Replacing the long-range repulsion in a 12-dot piece of the triangular lattice by a short-range lower bound

The dots, with one orbital each, lie on a triangular grid:

 1   2
   3   4   5   6   7
         8       9
          10  11  12

The 17 nearest-neighbour bonds are 1–2–…–7, 10–11–12, 1–3, 2–4, 4–8, 5–8, 6–9, 7–9, 8–10, 9–11 and 9–12. The Hamiltonian is H = −t Σ hᵢⱼ + U Σ nᵢ↑nᵢ↓ + Σ Vᵢⱼnᵢnⱼ, where hᵢⱼ = Σσ (c†ᵢσ cⱼσ + h.c.) hops along a bond. Here t = 1 and U = 6, so energies are in units of t. The last sum has each pair of dots once. At r spacings apart, Vᵢⱼ is 3/r rounded to 0.01.

E₀ is the lowest energy of this finite extended Hubbard model with four electrons. How much of the repulsion can a short-range model keep, while staying below it as an operator?

Bounds are rounded outwards (lower ones down, upper ones up), and the uniform repulsion W is rounded down. Errors come from the printed numbers.

Up to one-body terms the repulsion is ½Σᵢⱼ Vᵢⱼnᵢnⱼ, with Vᵢᵢ = U. Some of its rows are:
dot 1: 6.00, 3.00, 3.00, 1.73, 1.13, 0.83, 0.65, 1.13, 0.69, 0.83, 0.69, 0.58
dot 2: 3.00, 6.00, 3.00, 3.00, 1.73, 1.13, 0.83, 1.50, 0.87, 1.00, 0.83, 0.69
dot 3: 3.00, 3.00, 6.00, 3.00, 1.50, 1.00, 0.75, 1.73, 0.83, 1.13, 0.87, 0.69
dot 4: 1.73, 3.00, 3.00, 6.00, 3.00, 1.50, 1.00, 3.00, 1.13, 1.50, 1.13, 0.87
dot 5: 1.13, 1.73, 1.50, 3.00, 6.00, 3.00, 1.50, 3.00, 1.73, 1.73, 1.50, 1.13
dot 6: 0.83, 1.13, 1.00, 1.50, 3.00, 6.00, 3.00, 1.73, 3.00, 1.50, 1.73, 1.50

Put xᵢ = nᵢ − ρᵢ, with ρ = (0.45, 0.41, 0.41, 0.4, 0.16, 0.27, 0.38, 0.2, 0.42, 0.13, 0.38, 0.39) rounded from the density of H's numerical ground state, so that Σxᵢ = 0; all eigenvalues below are on such neutral vectors. If V − W is positive semidefinite on them, dropping ½x·(V − W)x can only lower the energy. This is Onsager's argument, and it leaves the repulsion W and a one-body potential. The simpler model's ground state, tried in the full H, also gives an upper bound. A uniform on-site W can be as large as V's least eigenvalue, 1.935, whose charge pattern is (0.27, −0.30, −0.31, 0.64, −0.33, 0.28, −0.11, −0.26, −0.04, 0.20, −0.13, 0.08). With W = 1.93, the dropped term's mean in H's numerical ground state is spread over V's eigenvectors as follows.

eigenvalue v | ⟨x²⟩ along it | ½(v − 1.93)⟨x²⟩
1.935 | 0.3396 | 0.001
1.954 | 0.2567 | 0.003
2.378 | 0.3329 | 0.075
2.509 | 0.3401 | 0.098
2.949 | 0.3530 | 0.180
3.090 | 0.3319 | 0.193
3.507 | 0.2838 | 0.224
4.232 | 0.2338 | 0.269
6.613 | 0.1466 | 0.343
6.994 | 0.1431 | 0.362
11.407 | 0.0420 | 0.199

A small semidefinite program then chooses, for each of three ranges, a W that is positive semidefinite on neutral vectors and makes that mean nearly least, and V − W ⪰ 0 is checked exactly after rounding. The longest-ranged W is not shown. The table has each entry where some W isn't 0.

dot or pair | V | W on-site | W up to one bond
1 | 6.00 | 2.12 | 5.06
2 | 6.00 | 2.82 | 4.52
3 | 6.00 | 2.83 | 4.33
4 | 6.00 | 1.01 | 2.99
5 | 6.00 | 1.79 | 2.95
6 | 6.00 | 1.67 | 4.01
7 | 6.00 | 3.07 | 3.81
8 | 6.00 | 2.27 | 3.42
9 | 6.00 | 2.12 | 3.96
10 | 6.00 | 1.09 | 3.73
11 | 6.00 | 1.96 | 3.84
12 | 6.00 | 3.09 | 4.22
1–2 | 3.00 | 0 | 1.90
1–3 | 3.00 | 0 | 1.84
2–3 | 3.00 | 0 | 1.59
2–4 | 3.00 | 0 | 0.87
3–4 | 3.00 | 0 | 0.83
4–5 | 3.00 | 0 | 0.61
4–8 | 3.00 | 0 | 0.76
5–6 | 3.00 | 0 | 0.95
5–8 | 3.00 | 0 | 0.73
6–7 | 3.00 | 0 | 1.21
6–9 | 3.00 | 0 | 1.15
7–9 | 3.00 | 0 | 1.09
8–10 | 3.00 | 0 | 1.11
9–11 | 3.00 | 0 | 1.12
9–12 | 3.00 | 0 | 1.22
10–11 | 3.00 | 0 | 1.01
11–12 | 3.00 | 0 | 1.27

Each interacting model's energy is certified by Cholesky factorization in every spin sector, in about 2.2 s. The best determinant found, which breaks spin symmetry with |n↑ − n↓| up to 0.38, gives −0.904, which is 0.507 above the last row's upper bound. Errors are measured from that bound, as shares of this correlation energy.

W | largest eigenvalue of V − W | dropped term's mean in H's state | Σ⟨nᵢ↑nᵢ↓⟩ in the simpler model | E₀ ≥ | E₀ ≤ | lower bound's error
none (Hartree) | 11.41 | 4.652 | 0.34 | −6.756 | 0.031 | 1054%
uniform on-site | 9.48 | 1.947 | 0.20 | −3.629 | −0.990 | 437%
on-site | 9.10 | 1.522 | 0.19 | −3.300 | −0.745 | 373%
up to one bond | 4.21 | 0.432 | 0.14 | −1.872 | −1.378 | 91%
up to two bonds | 0.96 | 0.159 | 0.14 | −1.574 | −1.409 | 32%
all of V | 0.00 | 0.000 | 0.14 | −1.412 | −1.411 | –

Cutting V off in the fluctuations x, while keeping the one-body potential, isn't safe. Taking U alone or U and the bonds' Vᵢⱼ as W leaves least eigenvalues of −4.07 and −4.44 in V − W, and gives energies of about 2.156 and −1.106, both above E₀.